Matching powers in a factorization for a four-term power-law potential in three dimensions

(a) A particle in three dimensions has H = −∇² + V with V = 9r⁴/4 + 3r²/2 − 6r − 1/(2r) (ħ²/2m = 1). E₀ is its lowest energy. Choose the factorization so as to cancel as much of V as possible. Does it give E₀ exactly?
(b) As in (a), with V = 9r⁴/4 + 9r²/2 − 6r − 5/(2r).
(c) As in (a), with V = 9r⁴/4 + 6r² − 6r − 7/(2r).

Bounds are rounded outwards (lower ones down, upper ones up). Gaps and percentages come from the rounded numbers as printed.

(a) The ground state has no node, so work among radial states. Here ∇²ψ = ψ″ + 2ψ′/r, with weight r².

For real W(r), integrating ‖ψ′ + Wψ‖² by parts gives H = A†A + U, with A = d/dr + W and U = V + div W − W², where div W = W′ + 2W/r (it is enough to treat ψ that vanish near r = 0). As A†A ≥ 0, E₀ ≥ inf U, and a number lies under U if the difference can be written with no negative term. Take W = ar² + br + k, and cancel the coefficients in U of
  r⁴: 9/4 − a² = 0, take a = 3/2
  r³: −2ab = −3b = 0, so b = 0
  r²: −2ak − b² + 3/2 = 3/2 − 3k = 0, so k = 1/2

With W = 3r²/2 + 1/2,
  div W = 6r + 1/r and W² = 9r⁴/4 + 3r²/2 + 1/4
  U = 1/(2r) − 1/4
  r(U + 1/4) = 1/2 ≥ 0
so E₀ ≥ −1/4 = −0.25, though not with equality, as U isn't constant.

It pays to cancel less. For W = 3r²/2 + 2/5,
  div W = 6r + 4/(5r) and W² = 9r⁴/4 + 6r²/5 + 4/25
  U = 3r²/10 − 4/25 + 3/(10r)
  r(U − 2/5) = 3r³/10 − 14r/25 + 3/10 = (r − 4/5)²(3r/10 + 82/175) + (2/175)(r − 1/10)² ≥ 0
so E₀ ≥ 2/5 = 0.4.

Upper bound. The mean energy of any trial state is at least E₀. The state ψ = e^(−a²r²/2) has ⟨rⁿ⁺²⟩/⟨rⁿ⟩ = (n + 3)/(2a²) and ⟨r⟩ = 2/(√π·a), and kinetic energy 3a²/2. So ⟨H⟩ = 3a²/2 + 135/(16a⁴) + 9/(4a²) − 12/(√π·a) − a/√π, which has a minimum near a = 1.44, and a = 3/2 gives E₀ ≤ 27/8 + 5/3 + 1 − 8/√π − 3/(2√π) < 0.682.

So 0.400 ≤ E₀ ≤ 0.682, a gap of 9.2% of the kinetic energy (3.05). Numerically (uncertified) E₀ ≈ 0.5261. On the same scale the lower bounds −0.250 and 0.400 miss it by 25% and 4.1%, and the upper by 5.1%.

(b) Take W = ar² + br + k, and cancel the coefficients in U of
  r⁴: 9/4 − a² = 0, take a = 3/2
  r³: −2ab = −3b = 0, so b = 0
  r²: −2ak − b² + 9/2 = 9/2 − 3k = 0, so k = 3/2

With W = 3r²/2 + 3/2,
  div W = 6r + 3/r and W² = 9r⁴/4 + 9r²/2 + 9/4
  U = 1/(2r) − 9/4
  r(U + 9/4) = 1/2 ≥ 0
so E₀ ≥ −9/4 = −2.25, though not with equality, as U isn't constant.

It pays to cancel less. For W = 3r²/2 + 4/3,
  div W = 6r + 8/(3r) and W² = 9r⁴/4 + 4r² + 16/9
  U = r²/2 − 16/9 + 1/(6r)
  r(U + 4/3) = r³/2 − 4r/9 + 1/6 = (1/2)r(r − 2/3)² + (2/3)(r − 1/2)² ≥ 0
so E₀ ≥ −4/3 > −1.334.

Upper bound. The state ψ = e^(−a²r²/2) has ⟨rⁿ⁺²⟩/⟨rⁿ⟩ = (n + 3)/(2a²) and ⟨r⟩ = 2/(√π·a), and kinetic energy 3a²/2. So ⟨H⟩ = 3a²/2 + 135/(16a⁴) + 27/(4a²) − 12/(√π·a) − 5a/√π, which has a minimum near a = 1.74, and a = 5/3 gives E₀ ≤ 25/6 + 2187/2000 + 243/100 − 36/(5√π) − 25/(3√π) < −1.073.

So −1.334 ≤ E₀ ≤ −1.073, a gap of 5.6% of the kinetic energy (4.70). Numerically (uncertified) E₀ ≈ −1.1878. On the same scale the lower bounds −2.250 and −1.334 miss it by 23% and 3.1%, and the upper by 2.4%.

(c) Take W = ar² + br + k, and cancel the coefficients in U of
  r⁴: 9/4 − a² = 0, take a = 3/2
  r³: −2ab = −3b = 0, so b = 0
  r²: −2ak − b² + 6 = 6 − 3k = 0, so k = 2

With W = 3r²/2 + 2,
  div W = 6r + 4/r and W² = 9r⁴/4 + 6r² + 4
  U = 1/(2r) − 4
  r(U + 4) = 1/2 ≥ 0
so E₀ ≥ −4, though not with equality, as U isn't constant.

It pays to cancel less. For W = 3r²/2 + 9/5,
  div W = 6r + 18/(5r) and W² = 9r⁴/4 + 27r²/5 + 81/25
  U = 3r²/5 − 81/25 + 1/(10r)
  r(U + 35/12) = 3r³/5 − 97r/300 + 1/10 = (3/5)r(r − 1/3)² + (2/5)(r − 1/2)² + r/100 ≥ 0
so E₀ ≥ −35/12 > −2.92.

Upper bound. The state ψ = e^(−a²r²/2) has ⟨rⁿ⁺²⟩/⟨rⁿ⟩ = (n + 3)/(2a²) and ⟨r⟩ = 2/(√π·a), and kinetic energy 3a²/2. So ⟨H⟩ = 3a²/2 + 135/(16a⁴) + 9/a² − 12/(√π·a) − 7a/√π, which has a minimum near a = 1.94, and a = 2 gives E₀ ≤ 6 + 135/256 + 9/4 − 6/√π − 14/√π = 2247/256 − 20/√π < −2.50.

So −2.92 ≤ E₀ ≤ −2.50, a gap of 6.9% of the kinetic energy (6.08). Numerically (uncertified) E₀ ≈ −2.765. On the same scale the lower bounds −4.00 and −2.92 miss it by 20% and 2.5%, and the upper by 4.4%.